Rotating before bounding: the XY model in a field on a triangle

Each site has a spin ½ with Pauli matrices X, Y, Z, and a string is a product of these. Enclose the lowest eigenvalue E₀ of
  (a) H = −2X₁X₂ − 2X₁X₃ − 2X₂X₃ − 3Y₁Y₂ − 3Y₁Y₃ − 3Y₂Y₃ − 3X₁ − 3X₂ − 3X₃
  (b) H = −X₁X₂ − X₁X₃ − X₂X₃ − Y₁Y₂ − Y₁Y₃ − Y₂Y₃ − X₁ − X₂ − X₃

Bounds, including intermediate ones, are rounded outwards (lower ones down, upper ones up). Percentages come from the rounded numbers as printed.

(a) A sum Σ aP of mutually anticommuting strings squares to Σ a², so it is at least −√(Σ a²). Splitting the terms into such groups,
  −3X₁ − 3Y₁Y₂ ≥ −√(9 + 9) = −3√2
  −3X₂ − 3Y₂Y₃ ≥ −√(9 + 9) = −3√2
  −3X₃ − 3Y₁Y₃ ≥ −√(9 + 9) = −3√2
  −2X₁X₂ − 2X₁X₃ − 2X₂X₃ ≥ −6 (term by term)
and E₀ ≥ −6 − 9√2 ≥ −18.7280.

A unitary U = exp(iθG/2) keeps the spectrum but changes this bound, so G and θ can be chosen to improve it. A string P that anticommutes with G becomes U†PU = cP + i·sPG, where c = cos θ and s = sin θ. G = Y₁Z₂ with c = 0.6, s = −0.8 sends
  −2X₁X₃ → −1.2X₁X₃ − 1.6Z₁Z₂X₃, −2X₂X₃ → −1.2X₂X₃ + 1.6Y₁Y₂X₃, −3Y₁Y₂ → −1.8Y₁Y₂ − 2.4X₂, −3Y₂Y₃ → −1.8Y₂Y₃ − 2.4Y₁X₂Y₃, −3X₁ → −1.8X₁ − 2.4Z₁Z₂, −3X₂ → −1.8X₂ + 2.4Y₁Y₂
and gives H′ = −2X₁X₂ − 1.2X₁X₃ − 1.6Z₁Z₂X₃ − 1.2X₂X₃ + 1.6Y₁Y₂X₃ + 0.6Y₁Y₂ − 4.2X₂ − 3Y₁Y₃ − 1.8Y₂Y₃ − 2.4Y₁X₂Y₃ − 1.8X₁ − 2.4Z₁Z₂ − 3X₃.
G = Z₁X₂Y₃ with c = 0.6, s = −0.8 sends
  −2X₁X₂ → −1.2X₁X₂ + 1.6Y₁Y₃, −1.2X₂X₃ → −0.72X₂X₃ − 0.96Z₁Z₃, 1.6Y₁Y₂X₃ → 0.96Y₁Y₂X₃ + 1.28X₁Z₂Z₃, −3Y₁Y₃ → −1.8Y₁Y₃ − 2.4X₁X₂, −1.8Y₂Y₃ → −1.08Y₂Y₃ + 1.44Z₁Z₂, −2.4Y₁X₂Y₃ → −1.44Y₁X₂Y₃ − 1.92X₁, −1.8X₁ → −1.08X₁ + 1.44Y₁X₂Y₃, −2.4Z₁Z₂ → −1.44Z₁Z₂ − 1.92Y₂Y₃, −3X₃ → −1.8X₃ − 2.4Z₁X₂Z₃
and gives H″ = −3.6X₁X₂ − 0.2Y₁Y₃ − 1.2X₁X₃ − 1.6Z₁Z₂X₃ − 0.72X₂X₃ − 0.96Z₁Z₃ + 0.96Y₁Y₂X₃ + 1.28X₁Z₂Z₃ + 0.6Y₁Y₂ − 4.2X₂ − 3Y₂Y₃ − 3X₁ − 1.8X₃ − 2.4Z₁X₂Z₃.

Grouping again,
  −3X₁ − 1.6Z₁Z₂X₃ − 0.96Z₁Z₃ ≥ −3.533
  −4.2X₂ + 0.96Y₁Y₂X₃ − 3Y₂Y₃ ≥ −5.25
  −3.6X₁X₂ − 2.4Z₁X₂Z₃ ≥ −4.327
  0.6Y₁Y₂ − 1.2X₁X₃ ≥ −1.342
  −1.8X₃ + 1.28X₁Z₂Z₃ ≥ −2.209
  −0.72X₂X₃ − 0.2Y₁Y₃ ≥ −0.748
so E₀ ≥ −17.409.

For an upper bound, use the original H and take the state (unnormalized, with Z = 1 on ↑):
  |↑↑↑⟩ + 3|↑↑↓⟩ + 3|↑↓↑⟩ + 3|↑↓↓⟩ + 3|↓↑↑⟩ + 3|↓↑↓⟩ + 3|↓↓↑⟩ + |↓↓↓⟩ on sites 1, 2 and 3, with ⟨X₁⟩ = ⟨X₂⟩ = ⟨X₃⟩ = ⟨X₁X₂⟩ = ⟨X₁X₃⟩ = ⟨X₂X₃⟩ = 6/7, ⟨Y₁Y₂⟩ = ⟨Y₁Y₃⟩ = ⟨Y₂Y₃⟩ = 3/7
This gives ⟨H⟩ = −2·(6/7) − 2·(6/7) − 2·(6/7) − 3·(3/7) − 3·(3/7) − 3·(3/7) − 3·(6/7) − 3·(6/7) − 3·(6/7) = −117/7 ≤ −16.7142.

Hence −17.409 ≤ E₀ ≤ −16.7142, a gap of 4.2% of the trial energy's depth below the spectrum's mean (at 0). Numerically (uncertified) E₀ ≈ −16.7178, so the lower bound has over 99% of the slack.

(b) Grouping the terms,
  −Y₁Y₂ − X₁X₃ ≥ −√(1 + 1) = −√2
  −X₃ − Y₂Y₃ ≥ −√(1 + 1) = −√2
  −X₂X₃ − Y₁Y₃ ≥ −√(1 + 1) = −√2
  −X₁ − X₂ − X₁X₂ ≥ −3 (term by term)
and E₀ ≥ −3 − 3√2 ≥ −7.2427.

G = Z₁Y₂ with c = 0.6, s = −0.8 sends
  −X₁X₃ → −0.6X₁X₃ + 0.8Y₁Y₂X₃, −X₂X₃ → −0.6X₂X₃ − 0.8Z₁Z₂X₃, −Y₁Y₂ → −0.6Y₁Y₂ − 0.8X₁, −Y₁Y₃ → −0.6Y₁Y₃ − 0.8X₁Y₂Y₃, −X₁ → −0.6X₁ + 0.8Y₁Y₂, −X₂ → −0.6X₂ − 0.8Z₁Z₂
and gives H′ = −X₁X₂ − 0.6X₁X₃ + 0.8Y₁Y₂X₃ − 0.6X₂X₃ − 0.8Z₁Z₂X₃ + 0.2Y₁Y₂ − 1.4X₁ − 0.6Y₁Y₃ − 0.8X₁Y₂Y₃ − Y₂Y₃ − 0.6X₂ − 0.8Z₁Z₂ − X₃.
G = Y₂Z₃ with c = 0.6, s = −0.8 sends
  −X₁X₂ → −0.6X₁X₂ − 0.8X₁Z₂Z₃, −0.6X₁X₃ → −0.36X₁X₃ + 0.48X₁Y₂Y₃, 0.8Y₁Y₂X₃ → 0.48Y₁Y₂X₃ − 0.64Y₁Y₃, −0.6Y₁Y₃ → −0.36Y₁Y₃ − 0.48Y₁Y₂X₃, −0.8X₁Y₂Y₃ → −0.48X₁Y₂Y₃ − 0.64X₁X₃, −Y₂Y₃ → −0.6Y₂Y₃ − 0.8X₃, −0.6X₂ → −0.36X₂ − 0.48Z₂Z₃, −0.8Z₁Z₂ → −0.48Z₁Z₂ + 0.64Z₁X₂Z₃, −X₃ → −0.6X₃ + 0.8Y₂Y₃
and gives H″ = −0.6X₁X₂ − 0.8X₁Z₂Z₃ − X₁X₃ − Y₁Y₃ − 0.6X₂X₃ − 0.8Z₁Z₂X₃ + 0.2Y₁Y₂ − 1.4X₁ + 0.2Y₂Y₃ − 1.4X₃ − 0.36X₂ − 0.48Z₂Z₃ − 0.48Z₁Z₂ + 0.64Z₁X₂Z₃.

Grouping again,
  −1.4X₁ − 0.48Z₁Z₂ − Y₁Y₃ ≥ −1.787
  −0.36X₂ + 0.2Y₁Y₂ ≥ −0.412
  −0.6X₁X₂ + 0.2Y₂Y₃ ≥ −0.633
  −1.4X₃ − 0.8X₁Z₂Z₃ ≥ −1.613
  −X₁X₃ − 0.8Z₁Z₂X₃ − 0.48Z₂Z₃ ≥ −1.368
  −0.6X₂X₃ + 0.64Z₁X₂Z₃ ≥ −0.878
so E₀ ≥ −6.691.

For an upper bound, use the original H and take the state:
  |↑↑↑⟩ + 2|↑↑↓⟩ + 2|↑↓↑⟩ + 2|↑↓↓⟩ + 2|↓↑↑⟩ + 2|↓↑↓⟩ + 2|↓↓↑⟩ + |↓↓↓⟩ on sites 1, 2 and 3, with ⟨X₁⟩ = ⟨X₂⟩ = ⟨X₃⟩ = ⟨X₁X₂⟩ = ⟨X₁X₃⟩ = ⟨X₂X₃⟩ = 12/13, ⟨Y₁Y₂⟩ = ⟨Y₁Y₃⟩ = ⟨Y₂Y₃⟩ = 4/13
This gives ⟨H⟩ = −12/13 − 12/13 − 12/13 − 4/13 − 4/13 − 4/13 − 12/13 − 12/13 − 12/13 = −84/13 ≤ −6.4615.

Hence −6.691 ≤ E₀ ≤ −6.4615, a gap of 3.6% of the trial energy's depth below the spectrum's mean (at 0). Numerically E₀ ≈ −6.4641, so the lower bound has 99% of the slack.